Four particles with springs and Coulomb repulsion: the lowest level of each permutation symmetry

Four particles of equal mass move in the three-dimensional continuum at zero total momentum, with H = Σpᵢ²/2m + Σv(rᵢⱼ) over 6 pairs and v(r) = r² + 3/r. Units are ħ = m = 1. Functions of their positions are sorted by Young diagrams, from the symmetric [4] to the antisymmetric [1,1,1,1]. Bound the bottom E of the spectrum for each diagram. Which orderings follow?

Bounds are rounded outwards (lower ones down, upper ones up). Gaps come from the printed numbers.

Pairs. At zero total momentum H is the sum over pairs of ap² + v with a = 2/4 (Hall–Post), so an even pair is above that operator's lowest even level, and an odd pair above its lowest odd one. These are at least 5.244 and 5.954. On average, even pairs outnumber odd ones by the diagram's content, Σ(column − row).
Stars. H is also half the sum, over each choice of a central particle, of the others moving independently around it in ap² + v with a = 1/3 (Lévy-Leblond). They must fill its levels as if each column of the diagram were one kind of fermion. Let Fₙ be the sum of the lowest n states; labels such as 1p count the levels within a partial wave. A column of length n then contributes [(4 − n)Fₙ + nFₙ₋₁]/2. The lowest states are at or above 4.987 (1s) and 5.482 (1p ×3).
diagram | content | even, odd pairs | pairs: E ≥
[4] | 6 | 6, 0 | 31.46
[3,1] | 2 | 4, 2 | 32.88
[2,2] | 0 | 3, 3 | 33.59
[2,1,1] | −2 | 2, 4 | 34.30
[1,1,1,1] | −6 | 0, 6 | 35.72
Stars beat pairs for none of these; for [1,1,1,1] they give 2 F₃ ≥ 31.90.

Upper bounds come from one determinant for each column, a product that has exactly that symmetry because the columns fill nested sets of oscillator orbitals, the lowest being exp(−r²/2s), filled in the order x, y, z, xx, xy, xz, yy, …. With Q quanta, their internal kinetic energy is (Q + 4.5)/2s, and their potential energy is a sum of Talmi integrals Iₖ, the means of v in the densities r²ᵏ exp(−r²/2s). As v is convex in r², any tangent α + λr² lies below it, and that solvable problem bounds E from the same side (envelope theory). The gap to the best lower bound is relative to the trial state's kinetic energy.
diagram | Q | ⟨V⟩ | s | E ≤ | envelope: E ≥ | gap
[4] | 0 | 6I₀ | 0.672 | 32.97 | 27.96 | 45%
[3,1] | 1 | 4I₀ + 2I₁ | 0.59 | 34.27 | 29.76 | 30%
[2,2] | 2 | (11/4)I₀ + (5/2)I₁ + (3/4)I₂ | 0.536 | 35.75 | 31.72 | 36%
[2,1,1] | 2 | 2I₀ + 4I₁ | 0.531 | 35.26 | 31.72 | 16%
[1,1,1,1] | 3 | 6I₁ | 0.486 | 36.04 | 33.81 | 4.1%

What follows. The bounds order 6 of the 10 pairs of diagrams, through chains of these steps: [4] is below [2,2] and [2,1,1]; [3,1] is below [2,1,1]; [2,1,1] is below [1,1,1,1].